Certifying the spin gap of a nine-site piece of the square lattice in the attractive Hubbard model

The sites, with one orbital each, lie on a square grid:

 1   2       3
 4   5   6   7
         8
         9

The nine nearest-neighbour bonds are 1–2, 4–5–6–7, 8–9, 1–4, 2–5, 3–7 and 6–8. The Hamiltonian is H = −Σ tᵢⱼhᵢⱼ + U Σ nᵢ↑nᵢ↓, where hᵢⱼ = Σσ (c†ᵢσ cⱼσ + h.c.) hops along a bond. The hopping tᵢⱼ is 0.3 on the diagonals 1–5, 2–4, 2–6, 3–6, 5–8 and 7–8, and 1 on the other bonds, with U = −2.

For nine electrons in this finite lattice model, E(S) is the lowest energy with total spin S. Which spin lies lowest, and by how much?

Bounds are rounded outwards (lower ones down, upper ones up). Gaps and percentages come from the rounded numbers.

The one-electron levels are −2.714, −1.793, −0.872, −0.140, 0.299, 0.656, 1.161, 1.532 and 1.872, so nine free electrons leave an open shell, with one in the orbital at 0.299. Site by site, the frontier orbital is (0.19, 0.68, 0.0009, −0.68, −0.19, 0.005, −0.002, −0.02, 0.06) at 0.299. The table has the first four of the five possible spins.

S | multiplets | free electrons | E(S) ≤ (numerical eigenvector)
1/2 | 8,820 | −10.74 | −15.793
3/2 | 5,760 | −9.94 | −14.311
5/2 | 1,215 | −7.91 | −11.172
7/2 | 80 | −4.59 | −6.347

The trial states suggest Δ = E(3/2) − E(1/2) ≈ 1.482, but a positive lower bound on Δ needs a lower bound on E(3/2) above −15.793. We minimize ⟨H⟩ over moments for which ⟨A†B⟩ is a positive semidefinite matrix, and verify the dual solution in interval arithmetic. The sector enters as ⟨A†Z⟩ = 0 for Z = Σnᵢ − 9 and the total Sᶻ − S and S⁺, which annihilate a multiplet's top state. Rung 0 draws A and B from 1, cᵢσ, nᵢ, nᵢ↑nᵢ↓, cᵢ↑cᵢ↓ and the spins Sᵢ, and each later rung adds a family, all together with adjoints, spin-rotated images and i ↔ j.

rung | added | moments | seconds | E(1/2) ≥ | E(3/2) ≥ | Δ ≥ | Δ ≤
0 | – | 495 and 495 | 0.3 | −18.741 | −15.944 | −0.151 | 4.430
1 | nᵢ↓cᵢ↑ on the 9 sites | 711 and 711 | 0.5 | −16.448 | −14.665 | 1.128 | 2.137
2 | c†ⱼ↓cᵢ↑cᵢ↓ on the 9 nearest-neighbour bonds | 1459 and 1459 | 3.0 | −16.335 | −14.509 | 1.284 | 2.024
3 | nᵢcⱼ↑ on the 9 nearest-neighbour bonds | 2639 and 2639 | 14 | −16.084 | −14.406 | 1.387 | 1.773
4 | c†ᵢσ cⱼσ′ and cᵢσ cⱼσ′ on the 9 nearest-neighbour bonds | 3657 and 3657 | 33 | −16.072 | −14.399 | 1.394 | 1.761

Rung 1 is the first to prove Δ > 0, and the last bracket is 25% as wide as the expected gap. For the other spins, rung 0 without the condition on S⁺ gives E(S) ≥ −11.912 for all S ≥ 5/2. So the ground state is a doublet, and these bounds put every other spin at least 1.394 higher. The differences of each rung's two lower bounds, 1.783, 1.826, 1.678 and 1.673 from rung 1 on, are only estimates. At rung 2, a rotation-invariant mixture with only ⟨S²⟩ ≥ 15/4 has 752 moments and gives E(3/2) ≥ −16.690, a loss of 2.181. Keeping Sᶻ = 3/2 but dropping the condition on S⁺ gives −14.509, with no loss at these digits.

Some uncertified moments at rung 4, beside the trial states', are:

moment | S = 1/2, optimum | S = 1/2, trial | S = 3/2, optimum | S = 3/2, trial
⟨Sᶻ₁⟩ | 0.074 | 0.076 | 0.208 | 0.221
⟨Sᶻ₂⟩ | 0.086 | 0.133 | 0.239 | 0.242
⟨Sᶻ₃⟩ | 0.042 | 0.025 | 0.164 | 0.160
⟨Sᶻ₄⟩ | 0.085 | 0.135 | 0.244 | 0.248
⟨Sᶻ₅⟩ | 0.066 | 0.051 | 0.186 | 0.198
⟨Sᶻ₆⟩ | 0.051 | 0.034 | 0.112 | 0.114
⟨Sᶻ₇⟩ | 0.030 | 0.012 | 0.109 | 0.096
⟨Sᶻ₈⟩ | 0.029 | 0.013 | 0.092 | 0.081
⟨h₁₂⟩ | 1.010 | 1.140 | 1.022 | 1.019
⟨h₁₄⟩ | 1.046 | 0.982 | 0.982 | 0.976
⟨h₂₅⟩ | 0.851 | 0.742 | 0.859 | 0.864
⟨h₃₇⟩ | 1.483 | 1.582 | 1.248 | 1.292
⟨h₄₅⟩ | 0.817 | 0.851 | 0.926 | 0.929
⟨h₅₆⟩ | 1.009 | 1.106 | 0.790 | 0.768
⟨h₆₇⟩ | 0.939 | 0.839 | 1.027 | 1.031
⟨h₆₈⟩ | 0.962 | 0.914 | 1.000 | 1.003
electrons per orbital at −0.872 | 1.907 | 1.911 | 1.879 | 1.924
electrons per orbital at −0.140 | 1.633 | 1.778 | 1.047 | 1.012
electrons per orbital at 0.299 | 0.913 | 1.000 | 0.999 | 0.999
electrons per orbital at 0.656 | 0.419 | 0.212 | 0.944 | 0.987
electrons per orbital at 1.161 | 0.092 | 0.089 | 0.122 | 0.076

For other values of U the first rungs give these lower bounds on Δ.

U | E(1/2) ≤ | E(3/2) ≤ | difference | rung 1 | rung 2
−8 | −36.633 | −30.430 | 6.203 | 4.851 | 5.338
1 | −8.765 | −8.132 | 0.633 | 0.517 | 0.560
2 | −7.160 | −6.623 | 0.537 | 0.189 | 0.285
4 | −4.961 | −4.500 | 0.461 | −0.240 | −0.119
8 | −2.916 | −2.532 | 0.384 | −0.377 | −0.305
16 | −1.548 | −1.309 | 0.239 | −0.268 | −0.231